Handy–Bessis bounds for the double well 0.5x¹⁰ − x⁸ − 8x²

A particle on the whole line has H = p² + V, with V = 0.5x¹⁰ − x⁸ − 8x² and ħ = 2m = 1. V has local minima of −16.0 at x ≈ ±1.41; a local maximum of 0 at x = 0. Bound the lowest level, E₀.

Bounds, including derived ones, are rounded outwards (lower ones down, upper ones up). Widths come from the printed numbers, and keep two significant digits.

The lowest state has no node, so μₜ = ∫xᵗψ dx are the moments of a positive measure. For a test function h, (H − E)h = R with
  R = −h″ + (0.5x¹⁰ − x⁸ − 8x² − E)h.
At E = E₀, ∫Rψ dx = 0. Taking h = xᵗ for even t gives
  0.5μₜ₊₁₀ − μₜ₊₈ − 8μₜ₊₂ − Eμₜ − t(t − 1)μₜ₋₂ = 0
With μ₀ = 1, in terms of E, μ₂, μ₄, μ₆ and μ₈,
  μ₁₀ = 2E + 16μ₂ + 2μ₈
  μ₁₂ = 4 + 4E + 32μ₂ + 2Eμ₂ + 16μ₄ + 4μ₈
  μ₁₄ = 8 + 8E + 88μ₂ + 4Eμ₂ + 32μ₄ + 2Eμ₄ + 16μ₆ + 8μ₈
  μ₁₆ = 16 + 16E + 176μ₂ + 8Eμ₂ + 124μ₄ + 4Eμ₄ + 32μ₆ + 2Eμ₆ + 32μ₈
  μ₁₈ = 32 + 64E + 608μ₂ + 16Eμ₂ + 248μ₄ + 8Eμ₄ + 176μ₆ + 4Eμ₆ + 96μ₈ + 2Eμ₈

Their Hankel matrix must be positive. For instance,
  μ₆μ₁₀ − μ₈² = 2Eμ₆ + 16μ₂μ₆ + 2μ₆μ₈ − μ₈² ≥ 0
  μ₈μ₁₂ − μ₁₀² = −4E² − 64Eμ₂ + 4μ₈ − 4Eμ₈ − 256μ₂² − 32μ₂μ₈ + 2Eμ₂μ₈ + 16μ₄μ₈ ≥ 0
Where that fails, some h has R > 0, which the integral above forbids at E₀. At E = −9,
  h = x⁸ − 7x⁶ + 12x⁴ + x² + 3.6
  h″ = 56x⁶ − 210x⁴ + 144x² + 2
  R = 0.5x¹⁸ − 4.5x¹⁶ + 13x¹⁴ − 11.5x¹² − 7.2x¹⁰ + 61.4x⁸ − 215x⁶ + 310x⁴ − 163.8x² + 30.4
R is positive, with minimum 2.1 at x ≈ ±0.650. As h > 0 too, the local energy E + R/h exceeds E, and E₀ > −9 (Barta).
At E = −6,
  h = x¹² − 9.6x¹⁰ + 28x⁸ − 17x⁶ − 6x⁴ − 50x² − 15
  h″ = 132x¹⁰ − 864x⁸ + 1568x⁶ − 510x⁴ − 72x² − 100
  R = 0.5x²² − 5.8x²⁰ + 23.6x¹⁸ − 36.5x¹⁶ + 6x¹⁴ + 63.8x¹² − 371.1x¹⁰ + 1183x⁸ − 1622x⁶ + 874x⁴ − 108x² + 10
R is positive, with minimum 6.2 at x ≈ ±0.278. Here h changes sign at x ≈ ±1.83. Kept only where h < 0, so that hR < 0, the test function is a trial state of energy below E, so E₀ < −6.
The table has the best bounds found as more moments are used, each with an exactly checked h. Diagonalization guides the search for E. The interval's width is relative to the first excitation energy, E₁ − E₀ ≈ 0.110.

moments up to | largest parity block | E₀ | width | seconds
x¹⁰ | 3 | ≥ −16.035 | — | 0.04
x¹² | 4 | ≥ −16.035 | — | 0.04
x¹⁴ | 4 | ≥ −15.780 | — | 0.05
x¹⁶ | 5 | [−11.720, 0.894] | 110 | 0.05
x²⁰ | 6 | [−8.547, −5.032] | 32 | 0.05
x²⁴ | 7 | [−7.348, −6.215] | 10 | 0.06
x²⁸ | 8 | [−6.943, −6.649] | 2.7 | 0.07
x³² | 9 | [−6.840, −6.766] | 0.67 | 0.1
x⁴⁰ | 11 | [−6.8034, −6.7995] | 0.035 | 0.1

Any positive factor may multiply both the measure and the test function, which changes the recursion. With moments up to x²⁸, and factors scaled to the diagonalized state's size:

factor | E₀ | width
exp(−0.07x²) | [−6.939, −6.624] | 2.9
exp(−0.2x²) | [−6.921, −6.577] | 3.1
exp(−0.5x²) | [−6.872, −6.516] | 3.2
exp(−0.02x⁴) | [−6.918, −6.638] | 2.5
exp(−0.05x⁴) | [−6.873, −6.634] | 2.2
exp(−0.13x⁴) | [−6.836, −6.700] | 1.2

With the factor exp(−0.13x⁴),
  R = −h″ + 1.04x³h′ + (0.5x¹⁰ − x⁸ − 0.2704x⁶ − 6.44x² − E)h
  0.5μₜ₊₁₀ − μₜ₊₈ − 0.2704μₜ₊₆ + 0.04(26t − 161)μₜ₊₂ − Eμₜ − t(t − 1)μₜ₋₂ = 0
At E = −7.5,
  h = x¹⁰ − 7x⁸ + 12x⁶ − 3.4x⁴ + 18x² + 6
  h′ = 10x⁹ − 56x⁷ + 72x⁵ − 13.6x³ + 36x
  h″ = 90x⁸ − 392x⁶ + 360x⁴ − 40.8x² + 36
  R = 0.5x²⁰ − 4.5x¹⁸ + 12.7296x¹⁶ − 11.8072x¹⁴ + 13.1152x¹² − 19.74064x¹⁰ − 155.7672x⁸ + 488.1296x⁶ − 463.98x⁴ + 137.16x² + 9
R is positive, with minimum 1.9 at x ≈ ±1.38. Also h > 0, so E₀ > −7.5.
At E = −6,
  h = x¹² − 14x¹⁰ + 63x⁸ − 90x⁶ + 34x⁴ − 124x² − 26
  h′ = 12x¹¹ − 140x⁹ + 504x⁷ − 540x⁵ + 136x³ − 248x
  h″ = 132x¹⁰ − 1260x⁸ + 3528x⁶ − 2700x⁴ + 408x² − 248
  R = 0.5x²² − 8x²⁰ + 45.2296x¹⁸ − 104.2144x¹⁶ + 96.0048x¹⁴ − 121.104x¹² + 4.2464x¹⁰ + 1715.5296x⁸ − 4138.4896x⁶ + 3444.64x⁴ − 984.56x² + 92
R is positive, with minimum 2.1 at x ≈ ±0.468. Here h changes sign at x ≈ ±1.83, so E₀ < −6.

moments up to | E₀ with this factor | width | seconds
x¹⁰ | ≥ −15.114 | — | 0.03
x¹² | [−12.150, 0.577] | 120 | 0.03
x¹⁴ | [−12.150, −2.926] | 84 | 0.04
x¹⁶ | [−12.076, −4.255] | 71 | 0.05
x²⁰ | [−7.277, −4.956] | 21 | 0.05
x²⁴ | [−7.257, −6.673] | 5.3 | 0.07
x²⁸ | [−6.836, −6.700] | 1.2 | 0.08
x³² | [−6.820, −6.792] | 0.25 | 0.1
x⁴⁰ | [−6.8019, −6.8008] | 0.010 | 0.1

Let E* be the lowest level for odd states. With test functions x exp(−0.13x⁴) h,
  R = −h″ + (1.04x³ − 2x⁻¹)h′ + (0.5x¹⁰ − x⁸ − 0.2704x⁶ − 5.4x² − E)h
  0.5μₜ₊₁₀ − μₜ₊₈ − 0.2704μₜ₊₆ + 0.04(26t − 135)μₜ₊₂ − Eμₜ − t(t + 1)μₜ₋₂ = 0
  μ₁₀ = (1250E + 6750μ₂ + 338μ₆ + 1250μ₈)/625
  μ₁₂ = (7500 + 2500E + 13500μ₂ + 1250Eμ₂ + 4150μ₄ + 676μ₆ + 2838μ₈)/625
At E = −8,
  h = x⁸ − 8x⁶ + 17x⁴ − 6x² + 13
  h′ = 8x⁷ − 48x⁵ + 68x³ − 12x
  h″ = 56x⁶ − 240x⁴ + 204x² − 12
  R = 0.5x¹⁸ − 5x¹⁶ + 16.2296x¹⁴ − 17.8368x¹² + 10.8232x¹⁰ − 10.0976x⁸ − 160.5952x⁶ + 491.92x⁴ − 458.2x² + 140
R is positive, with minimum 3.1 at x ≈ ±1.41. Also h > 0, so E* > −8.
At E = −6.3,
  h = x¹² − 12x¹⁰ + 50x⁸ − 84x⁶ + 73x⁴ − 87x² − 41.6
  h′ = 12x¹¹ − 120x⁹ + 400x⁷ − 504x⁵ + 292x³ − 174x
  h″ = 132x¹⁰ − 1080x⁸ + 2800x⁶ − 2520x⁴ + 876x² − 174
  R = 0.5x²² − 7x²⁰ + 36.7296x¹⁸ − 88.7552x¹⁶ + 114.06x¹⁴ − 147.4864x¹² − 39.1392x¹⁰ + 1629.5648x⁸ − 4208.47136x⁶ + 4276.74x⁴ − 1783.46x² + 259.92
R is positive, with minimum 1.9 at x ≈ ±1.23. Here h changes sign at x ≈ ±1.94, so E* < −6.3.
Moments up to x⁴⁰ put E* in [−6.6916, −6.69069], and E* − E₀ in [0.10920, 0.11121].